Sharing out the kinetic energy in He₄H₂⁹⁺ as a piece of the triangular lattice

Nuclei 1–6, of charges 1, 2, 2, 1, 2, 2, are fixed in the xy plane at (0,1), (1,0), (1,2), (2,3), (3,2) and (5,2), with x in units of 0.25 and y in units of 0.25√3. An electron in ℝ³, at distances r₁, …, r₆ from them, has H = −½Δ − 1/r₁ − 2/r₂ − 2/r₃ − 1/r₄ − 2/r₅ − 2/r₆ in atomic units. How well do fragments of fewer than 6 nuclei bound its ground energy E from below?

Bounds are rounded outwards (lower ones down, upper ones up). Gaps, and the percentages of them closed, come from the printed bounds.

The point group is Cs, and no two sites are equivalent. The distances are
site | to 1 | to 2 | to 3 | to 4 | to 5 | to 6
1 | 0 | 0.5 | 0.5 | 1 | 0.866 | 1.32
2 | 0.5 | 0 | 0.866 | 1.32 | 1 | 1.32
3 | 0.5 | 0.866 | 0 | 0.5 | 0.5 | 1
4 | 1 | 1.32 | 0.5 | 0 | 0.5 | 0.866
5 | 0.866 | 1 | 0.5 | 0.5 | 0 | 0.5
6 | 1.32 | 1.32 | 1 | 0.866 | 0.5 | 0

If H is an average of Hamiltonians with charges on fewer sites, E is at least the average of their ground energies, since H's ground state is a trial state for each of these fragments. Single atoms do best with charge 10 each and the weights 1/10, 1/5, 1/5, 1/10, 1/5 and 1/5, which gives E ≥ −50. For more sites, a search with linear programs picks weights, and charges in steps of 0.5. Beyond pairs it skips some sets of sites, favouring the most spread out. Pairs are certified in spheroidal coordinates, larger fragments by Birman–Schwinger.

With nearest-neighbour pairs:
−½Δ − 3/r₁ − 6/r₂ (sites 0.5 apart) ≥ −24.26, weight 1/3
−½Δ − 6/r₃ − 4.5/r₄ (sites 0.5 apart) ≥ −27.89, weight 2/9
−½Δ − 6/r₃ − 4.5/r₅ (sites 0.5 apart) ≥ −27.89, weight 1/9
−½Δ − 4.5/r₅ − 6/r₆ (sites 0.5 apart) ≥ −27.89, weight 1/3
The charges add up: (1/3)(3) = 1 on {1}; (1/3)(6) = 2 on {2}; (2/9)(6) + (1/9)(6) = 2 on {3}; (2/9)(4.5) = 1 on {4}; (1/9)(4.5) + (1/3)(4.5) = 2 on {5}; (1/3)(6) = 2 on {6}. So E ≥ −(1/3)(24.26) − (2/9)(27.89) − (1/9)(27.89) − (1/3)(27.89) ≥ −26.68.

With all pairs:
−½Δ − 5/r₁ − 5/r₅ (sites 0.866 apart) ≥ −19.22, weight 1/5
−½Δ − 5/r₂ − 5/r₄ (sites 1.32 apart) ≥ −16.47, weight 1/5
−½Δ − 5/r₂ − 5/r₅ (sites 1 apart) ≥ −18.12, weight 1/5
−½Δ − 5/r₃ − 5/r₆ (sites 1 apart) ≥ −18.12, weight 2/5
The charges add up: (1/5)(5) = 1 on {1}; (1/5)(5) + (1/5)(5) = 2 on {2}; (2/5)(5) = 2 on {3}; (1/5)(5) = 1 on {4}; (1/5)(5) + (1/5)(5) = 2 on {5}; (2/5)(5) = 2 on {6}. So E ≥ −(1/5)(19.22) − (1/5)(16.47) − (1/5)(18.12) − (2/5)(18.12) ≥ −18.01.

With triples:
−½Δ − 1.5/r₁ − 4/r₃ − 4/r₆ (sites 0.5, 1.32, 1 apart) ≥ −15.17, weight 61/228
−½Δ − 3.5/r₁ − 4/r₅ − 0.5/r₆ (sites 0.866, 1.32, 0.5 apart) ≥ −13.35, weight 13/76
−½Δ − 4/r₂ − 4/r₃ − 3/r₄ (sites 0.866, 1.32, 0.5 apart) ≥ −18.91, weight 1/228
−½Δ − 2/r₂ − 4/r₃ − 3.5/r₆ (sites 0.866, 1.32, 1 apart) ≥ −14.12, weight 31/228
−½Δ − 2.5/r₂ − 4/r₃ − 4/r₆ ≥ −15.42, weight 7/76
−½Δ − 4.5/r₂ − 3/r₄ − 4/r₅ (sites 1.32, 1, 0.5 apart) ≥ −18.97, weight 25/76
The charges add up: (61/228)(1.5) + (13/76)(3.5) = 1 on {1}; (1/228)(4) + (31/228)(2) + (7/76)(2.5) + (25/76)(4.5) = 2 on {2}; (61/228)(4) + (1/228)(4) + (31/228)(4) + (7/76)(4) = 2 on {3}; (1/228)(3) + (25/76)(3) = 1 on {4}; (13/76)(4) + (25/76)(4) = 2 on {5}; (61/228)(4) + (13/76)(0.5) + (31/228)(3.5) + (7/76)(4) = 2 on {6}. So E ≥ −(61/228)(15.17) − (13/76)(13.35) − (1/228)(18.91) − (31/228)(14.12) − (7/76)(15.42) − (25/76)(18.97) ≥ −16.01.

With quadruples:
−½Δ − 2/r₁ − 1.5/r₂ − 1/r₄ − 4/r₅ (sites 0.5, 1, 0.866, 1.32, 1, 0.5 apart) ≥ −13.93, weight 1/2
−½Δ − 3/r₂ − 4/r₃ − 2/r₄ − 4.5/r₆ (sites 0.866, 1.32, 1.32, 0.5, 1, 0.866 apart) ≥ −20.58, weight 1/4
−½Δ − 2/r₂ − 4/r₃ − 3.5/r₆ (sites 0.866, 1.32, 1 apart) ≥ −14.12, weight 1/4
The charges add up: (1/2)(2) = 1 on {1}; (1/2)(1.5) + (1/4)(3) + (1/4)(2) = 2 on {2}; (1/4)(4) + (1/4)(4) = 2 on {3}; (1/2)(1) + (1/4)(2) = 1 on {4}; (1/2)(4) = 2 on {5}; (1/4)(4.5) + (1/4)(3.5) = 2 on {6}. So E ≥ −(1/2)(13.93) − (1/4)(20.58) − (1/4)(14.12) ≥ −15.64.

All 6 nuclei together, with 9 Sturmian shells each, give −14.282 ≤ E ≤ −14.253 in 1.3 s. Gaps are measured from −14.253.
fragments | site sets tried | lower | gap/(−E) | previous gap closed | added time
atoms | 6 | −50 | 251% | – | –
nearest-neighbour pairs | 6 | −26.68 | 87% | 65% | 0.5 s
all pairs | 15 | −18.01 | 26% | 70% | 0.3 s
triples | 10 | −16.01 | 12% | 53% | 15 s
quadruples | 7 | −15.64 | 9.7% | 21% | 33 s

By weight, the chosen pairs are 1.04 apart, against 0.837 over all 15 pairs. Searching again without one pair takes −18.01 to −19.58 for {3,6}, −19.01 for {2,5}, −18.12 for {1,5} and −18.12 for {2,4}. The pair bound lets each fragment choose its own state, with these uncertified moments:
state | ⟨−½Δ⟩ | ⟨1/r⟩ at 1 | ⟨1/r⟩ at 2 | ⟨1/r⟩ at 3 | ⟨1/r⟩ at 4 | ⟨1/r⟩ at 5 | ⟨1/r⟩ at 6
{1,5}, charges 5, 5 | 10.9 | 3.01 | – | – | – | 3.01 | –
{2,4}, charges 5, 5 | 11.7 | – | 2.82 | – | 2.82 | – | –
{2,5}, charges 5, 5 | 11.0 | – | 2.91 | – | – | 2.91 | –
{3,6}, charges 5, 5 | 11.0 | – | – | 2.91 | – | – | 2.91
all 6 | 4.7 | 1.51 | 1.17 | 2.42 | 1.88 | 2.68 | 1.53
On average they pay 11.1 of kinetic energy for 29.1 of attraction, where the real state pays 4.7 for 19.0.